Quantum Max Cut on a polyhedron of 6 triangles and 6 quadrilaterals

On 11 qubits, hᵢⱼ = (1 − SWAPᵢⱼ)/2 projects on a singlet. Bound the top eigenvalue λ of Σ hᵢⱼ over the 21 edges 1–2, 1–6, 1–10, 2–3, 2–6, 2–10, 3–4, 3–9, 4–5, 4–6, 4–8, 5–6, 5–8, 6–7, 7–8, 7–10, 8–9, 8–11, 9–10, 9–11, 10–11.

Bounds are rounded outwards (lower ones down, upper ones up). Percentages come from the printed bounds, and the share of λ that the matching achieves is rounded down.

Any state's score bounds λ from below. A maximum cut, {1,2,4,5,7,9,11} | {3,6,8,10}, misses 1–2, 4–5, 9–11, and scores 18/2 as a product state. Singlets on the matching 1–10, 3–9, 4–5, 6–7, 8–11 leave 1/4 on the other edges, and score 5 + 16/4 = 9.

From above, a star of d edges has Σh ≤ (d+1)/2, so the positive parts of 2⟨h⟩ − 1 form a fractional matching. Its dual, yᵢ + yⱼ ≥ 1 with y = 1/2 on every vertex, gives λ ≤ (21 + 5.5)/2 = 13.25.

Squares of Hermitian operators are nonnegative, and expand by h² = h and {hᵢⱼ, hᵢₖ} = (hᵢⱼ + hᵢₖ − hⱼₖ)/2. Images are under the 6 symmetries generated by (4 9)(5 11)(6 10) and (1 5)(2 4)(8 10).
  (2 − (h₂,₃ + h₃,₄ + h₃,₉))² = 4 − 2(h₂,₃ + h₃,₄ + h₃,₉) − 0.5(h₂,₄ + h₂,₉ + h₄,₉), weight 15
  (3 − (h₁,₆ + h₂,₆ + h₄,₆ + h₅,₆ + h₆,₇))² = 9 − 3(h₁,₆ + h₂,₆ + h₄,₆ + h₅,₆ + h₆,₇) − 0.5(h₁,₂ + h₁,₄ + h₁,₅ + h₁,₇ + h₂,₄ + h₂,₅ + h₂,₇ + h₄,₅ + h₄,₇ + h₅,₇), weight 6, 3 images
  (2 − (h₆,₇ + h₇,₈ + h₇,₁₀))² = 4 − 2(h₆,₇ + h₇,₈ + h₇,₁₀) − 0.5(h₆,₈ + h₆,₁₀ + h₈,₁₀), weight 6
  (3 − 2(h₁,₂ + h₁,₆ + h₂,₆))² = 9 − 6(h₁,₂ + h₁,₆ + h₂,₆), weight 2, 6 images
The weighted sum is ≥ 0, with constant 15×4 + 3×6×9 + 6×4 + 6×2×9 = 354. Dropping non-edges, each coefficient of −h should reach 30:
  1–2, 4–5, 9–11: 2×6×0.5 + 2×2×6 = 30
  1–6, 1–10, 5–6, 5–8, 8–11, 10–11: 6×3 + 2×6 = 30
  2–3, 3–4, 3–9: 15×2 = 30
  2–6, 2–10, 4–6, 4–8, 8–9, 9–10: 6×3 + 2×6 = 30
  6–7, 7–8, 7–10: 6×3 + 6×2 = 30
So λ ≤ 354/30 = 11.8.

Diagonalization certifies 10.87249 ≤ λ ≤ 10.87250. Measured from the lower end, the stars are 22% off and these squares 8.5%. At level k of a hierarchy, a semidefinite program finds the best sum of squares of degree-k polynomials in Paulis or swaps:
  Pauli level 1 (16 moments): λ ≤ 16.5001, 52% off
  swap level 1 (208 moments): λ ≤ 11.1177, 2.3% off
  Pauli level 2 (208 moments, 0.1 s): λ ≤ 11.0144, 1.3% off
  swap level 1 plus products of two edges (1082 moments, 4 s): λ ≤ 10.87259, <0.001% off

Uncertified ⟨h⟩ at swap level 1 (in brackets, the top eigenstate), for one edge of each symmetry class: 0.35 (0.04) on 1–2, 0.52 (0.59) on 1–6, 0.65 (0.66) on 2–3, 0.51 (0.58) on 2–6, 0.64 (0.59) on 6–7.

Total spin 11/2 scores 0. For each lower total spin S, the top eigenvalue, and its bound from swap level 1 with ⟨hS²⟩ = S(S+1)⟨h⟩ imposed:
  S = 9/2, irrep [10,1], dimension 11 − 1 = 10: x/2 ≈ 3.745, where x³ − 15x² + 68x − 88 = 0; bound 3.745
  S = 7/2, irrep [9,2], dimension 55 − 11 = 44: 6.904; bound 7.015
  S = 5/2, irrep [8,3], dimension 165 − 55 = 110: 9.295; bound 9.441
  S = 3/2, irrep [7,4], dimension 330 − 165 = 165: 10.872; bound 10.963
  S = 1/2, irrep [6,5], dimension 462 − 330 = 132: 10.765; bound 11.056
Only S = 1/2 and 3/2 have bounds reaching λ.

By the printed squares alone, the matching achieves 9/11.8 ≥ 76.2% of λ.